Two unequal rooms joined by two doors

The hard box 0 < x < 11, 0 < y < 9 has a thin hard wall at x = 7, open for 0 < y < 2 and 5 < y < 9. Bound the lowest levels of the continuum −∇².

Bounds, including those on the lowest level's shift, are rounded outwards (lower ones down, upper ones up). Gaps, percentages and the shift come from the printed numbers.

Without the wall, the first levels are 202π²/9801 = 0.2034 and 445π²/9801 = 0.4481. With the doors shut, the first is 130π²/3969 = 0.323267. At energy E, the mode sin qy with q = mπ/9 has κ = √(q² − E), and with unit value at the wall and zero at both ends, its slope drops there by D = κ(coth 7κ + coth 4κ).

Weinstein's method lowers the levels by relaxing ψ = 0 on the wall to the single condition ∫gψ dy = 0. Take g = 1 on (2, 2.25), 1 on (2.25, 4.75) and 4 on (4.75, 5), so that G = ∫g sin qy dy = [cos(2q) + 3 cos(19q/4) − 4 cos(5q)]/q. At E = 0.3:

m | κ | D | G | G²/D ≤
1 | 0.42208i | −2.280 | 3.435 | −5.175
2 | 0.4329 | 0.8958 | 1.4009 | 2.191
3 | 0.8925 | 1.786 | −1.646 | 1.517
4 | 1.2843 | 2.569 | −0.849 | 0.281
5 | 1.657 | 3.314 | 0.491 | 0.073
6 | 2.0215 | 4.043 | −0.524 | 0.068
7 | 2.3813 | 4.763 | −0.763 | 0.123
8 | 2.7383 | 5.477 | 0.849 | 0.132
9 | 3.0935 | 6.187 | 0.916 | 0.136
10 | 3.4474 | 6.895 | −0.532 | 0.042

The later terms add at most 0.589, for a total of at most −0.023. A negative total means that the constraint removes the one level below E, so λ₁ ≥ 0.3. From above, let ψ solve −∇²ψ = Eψ in each room. Across the doors it is piecewise linear, with 0 at the ends and 1 at 1, 1 at 1.5, 5 at 5.5 and 6 at 7. Its transform is F = [sin(q) + 2 sin(3q/2) − 2 sin(2q) − 10 sin(5q) + 28/3 sin(11q/2) + 11/3 sin(7q)]/q². At E = 0.303:

m | κ | D | F | F²D ≤
1 | 0.42562i | −2.657 | 10.962 | −319.2
2 | 0.4294 | 0.8895 | −11.869 | 125.4
3 | 0.8909 | 1.783 | 7.571 | 102.3
4 | 1.283 | 2.566 | 1.817 | 8.5
5 | 1.6563 | 3.313 | −2.178 | 15.8
6 | 2.021 | 4.042 | 1.448 | 8.5
7 | 2.3807 | 4.761 | 1.436 | 9.9
8 | 2.7377 | 5.475 | −0.565 | 1.8
9 | 3.093 | 6.186 | −1.148 | 8.2
10 | 3.447 | 6.894 | 0.601 | 2.5

The later terms add at most 35.6, for a total of at most −0.7. This has the sign of ∫|∇ψ|² − Eψ², so λ₁ ≤ 0.303. With several functions of each kind the sums become matrices, whose negative eigenvalues count the levels. The first row below starts afresh, with a constant g on each piece of wall and a single hat function in each door, and later rows subdivide these, most finely near the wall's tips.

functions g, ψ | λ₁ | λ₂ | λ₃ | λ₄ | λ₁'s gap/shift | time
1, 2 | 0.294 to 0.309 | 0.517 to 0.592 | 0.683 to 0.698 | 0.841 to 0.865 | 68% | 80 ms
6, 6 | 0.3004 to 0.3023 | 0.5585 to 0.5670 | 0.6890 to 0.6909 | 0.8575 to 0.8600 | 8.6% | 0.1 s
12, 13 | 0.30097 to 0.30138 | 0.5604 to 0.5623 | 0.6895 to 0.6901 | 0.8579 to 0.8584 | 1.9% | 0.2 s
24, 27 | 0.301128 to 0.301171 | 0.5610 to 0.5613 | 0.6897 to 0.6899 | 0.8580 to 0.8581 | 0.19% | 0.3 s

The shift of λ₁ from the shut room is 0.02209 to 0.02214, and the table divides by the first. That is 18% of what removing the wall would give, with 67% of it open.